Conserved strings in six Pauli strings on four qubits

Each site has a spin ½ with Pauli matrices X, Y, Z, and a string is a product of these. Find the lowest eigenvalue E₀, and the next, of
  (a) H = −Y₁ − 3X₂ − X₁X₃ + 2Z₁X₃ − Z₃Z₄ + X₁X₃Z₄
  (b) H = −Y₁ − 3X₂ − 2X₁X₃ − Z₁X₃ − Z₃Z₄ − X₁X₃Z₄
  (c) H = 3Y₁ + 2X₂ − X₁X₃ + 2Z₁X₃ − Z₃Z₄ − 3X₁X₃Z₄
  (d) H = 2Y₁ − 2X₂ + X₁X₃ − Z₁X₃ + Z₃Z₄ − 3X₁X₃Z₄

Lower bounds are rounded down. Percentages come from the rounded numbers as printed.

(a) A sum Σ aP of mutually anticommuting strings squares to Σ a², so it is at least −√(Σ a²). Splitting the terms into such groups,
  −Y₁ − X₁X₃ ≥ −√(1 + 1) = −√2
  2Z₁X₃ + X₁X₃Z₄ − Z₃Z₄ ≥ −√(4 + 1 + 1) = −√6
  −3X₂ ≥ −3
and E₀ ≥ −3 − √2 − √6 ≥ −6.8638.

The independent strings q₁ = X₂, q₂ = Z₄ and q₃ = Y₁Z₃Z₄ commute with each other and with every term, so each can be set to ±1. Since Z₃Z₄ = q₃·Y₁, X₁X₃Z₄ = q₂·X₁X₃, X₂ = q₁,
  H = −3q₁ + (−1 − q₃)Y₁ + (−1 + q₂)X₁X₃ + 2Z₁X₃.
Here Y₁, X₁X₃ and Z₁X₃ anticommute. In a sector their sum is traceless, and gives a square root with either sign.

Each row is a sector. Its lowest level is the constant, if any, minus the length of each vector of coefficients.
q₁ q₂ q₃ | constant | coefficients of Y₁, X₁X₃, Z₁X₃ | lowest level
+ + + | −3 | (−2, 0, 2) | −3 − 2√2 ≈ −5.828
+ + − | −3 | (0, 0, 2) | −5
+ − + | −3 | (−2, −2, 2) | −3 − 2√3 ≈ −6.464
+ − − | −3 | (0, −2, 2) | −3 − 2√2 ≈ −5.828
− + + | 3 | (−2, 0, 2) | 3 − 2√2 ≈ 0.172
− + − | 3 | (0, 0, 2) | 1
− − + | 3 | (−2, −2, 2) | 3 − 2√3 ≈ −0.464
− − − | 3 | (0, −2, 2) | 3 − 2√2 ≈ 0.172

Each choice of the q's and of the roots' signs holds one state. So E₀ = −3 − 2√3 ≈ −6.4641, with one state. The next level is −3 − 2√2, and the gap is −2√2 + 2√3 ≈ 0.6357. The first bound was 6.2% too low.

(b) Grouping the terms,
  −Y₁ − 2X₁X₃ − Z₁X₃ ≥ −√(1 + 4 + 1) = −√6
  −X₁X₃Z₄ − Z₃Z₄ ≥ −√(1 + 1) = −√2
  −3X₂ ≥ −3
and E₀ ≥ −3 − √2 − √6 ≥ −6.8638.

As before,
  H = −3q₁ + (−1 − q₃)Y₁ + (−2 − q₂)X₁X₃ − Z₁X₃.

q₁ q₂ q₃ | constant | coefficients of Y₁, X₁X₃, Z₁X₃ | lowest level
+ + + | −3 | (−2, −3, −1) | −3 − √14 ≈ −6.742
+ + − | −3 | (0, −3, −1) | −3 − √10 ≈ −6.162
+ − + | −3 | (−2, −1, −1) | −3 − √6 ≈ −5.449
+ − − | −3 | (0, −1, −1) | −3 − √2 ≈ −4.414
− + + | 3 | (−2, −3, −1) | 3 − √14 ≈ −0.742
− + − | 3 | (0, −3, −1) | 3 − √10 ≈ −0.162
− − + | 3 | (−2, −1, −1) | 3 − √6 ≈ 0.551
− − − | 3 | (0, −1, −1) | 3 − √2 ≈ 1.586

Each choice of the q's and of the roots' signs holds one state. So E₀ = −3 − √14 ≈ −6.7417, with one state. The next level is −3 − √10, and the gap is −√10 + √14 ≈ 0.5794. The first bound was 1.8% too low.

(c) Grouping the terms,
  3Y₁ + 2Z₁X₃ − 3X₁X₃Z₄ ≥ −√(9 + 4 + 9) = −√22
  −X₁X₃ − Z₃Z₄ ≥ −√(1 + 1) = −√2
  2X₂ ≥ −2
and E₀ ≥ −2 − √2 − √22 ≥ −8.1047.

As before,
  H = 2q₁ + (3 − q₃)Y₁ + (−1 − 3q₂)X₁X₃ + 2Z₁X₃.

q₁ q₂ q₃ | constant | coefficients of Y₁, X₁X₃, Z₁X₃ | lowest level
+ + + | 2 | (2, −4, 2) | 2 − 2√6 ≈ −2.899
+ + − | 2 | (4, −4, 2) | −4
+ − + | 2 | (2, 2, 2) | 2 − 2√3 ≈ −1.464
+ − − | 2 | (4, 2, 2) | 2 − 2√6 ≈ −2.899
− + + | −2 | (2, −4, 2) | −2 − 2√6 ≈ −6.899
− + − | −2 | (4, −4, 2) | −8
− − + | −2 | (2, 2, 2) | −2 − 2√3 ≈ −5.464
− − − | −2 | (4, 2, 2) | −2 − 2√6 ≈ −6.899

Each choice of the q's and of the roots' signs holds one state. So E₀ = −8, with one state. The next level is −2 − 2√6, and the gap is 6 − 2√6 ≈ 1.1010. The first bound was 1.3% too low.

(d) Grouping the terms,
  2Y₁ − Z₁X₃ − 3X₁X₃Z₄ ≥ −√(4 + 1 + 9) = −√14
  X₁X₃ + Z₃Z₄ ≥ −√(1 + 1) = −√2
  −2X₂ ≥ −2
and E₀ ≥ −2 − √2 − √14 ≥ −7.1559.

As before,
  H = −2q₁ + (2 + q₃)Y₁ + (1 − 3q₂)X₁X₃ − Z₁X₃.

q₁ q₂ q₃ | constant | coefficients of Y₁, X₁X₃, Z₁X₃ | lowest level
+ + + | −2 | (3, −2, −1) | −2 − √14 ≈ −5.742
+ + − | −2 | (1, −2, −1) | −2 − √6 ≈ −4.449
+ − + | −2 | (3, 4, −1) | −2 − √26 ≈ −7.099
+ − − | −2 | (1, 4, −1) | −2 − 3√2 ≈ −6.243
− + + | 2 | (3, −2, −1) | 2 − √14 ≈ −1.742
− + − | 2 | (1, −2, −1) | 2 − √6 ≈ −0.449
− − + | 2 | (3, 4, −1) | 2 − √26 ≈ −3.099
− − − | 2 | (1, 4, −1) | 2 − 3√2 ≈ −2.243

Each choice of the q's and of the roots' signs holds one state. So E₀ = −2 − √26 ≈ −7.0990, with one state. The next level is −2 − 3√2, and the gap is −3√2 + √26 ≈ 0.8564. The first bound was 0.80% too low.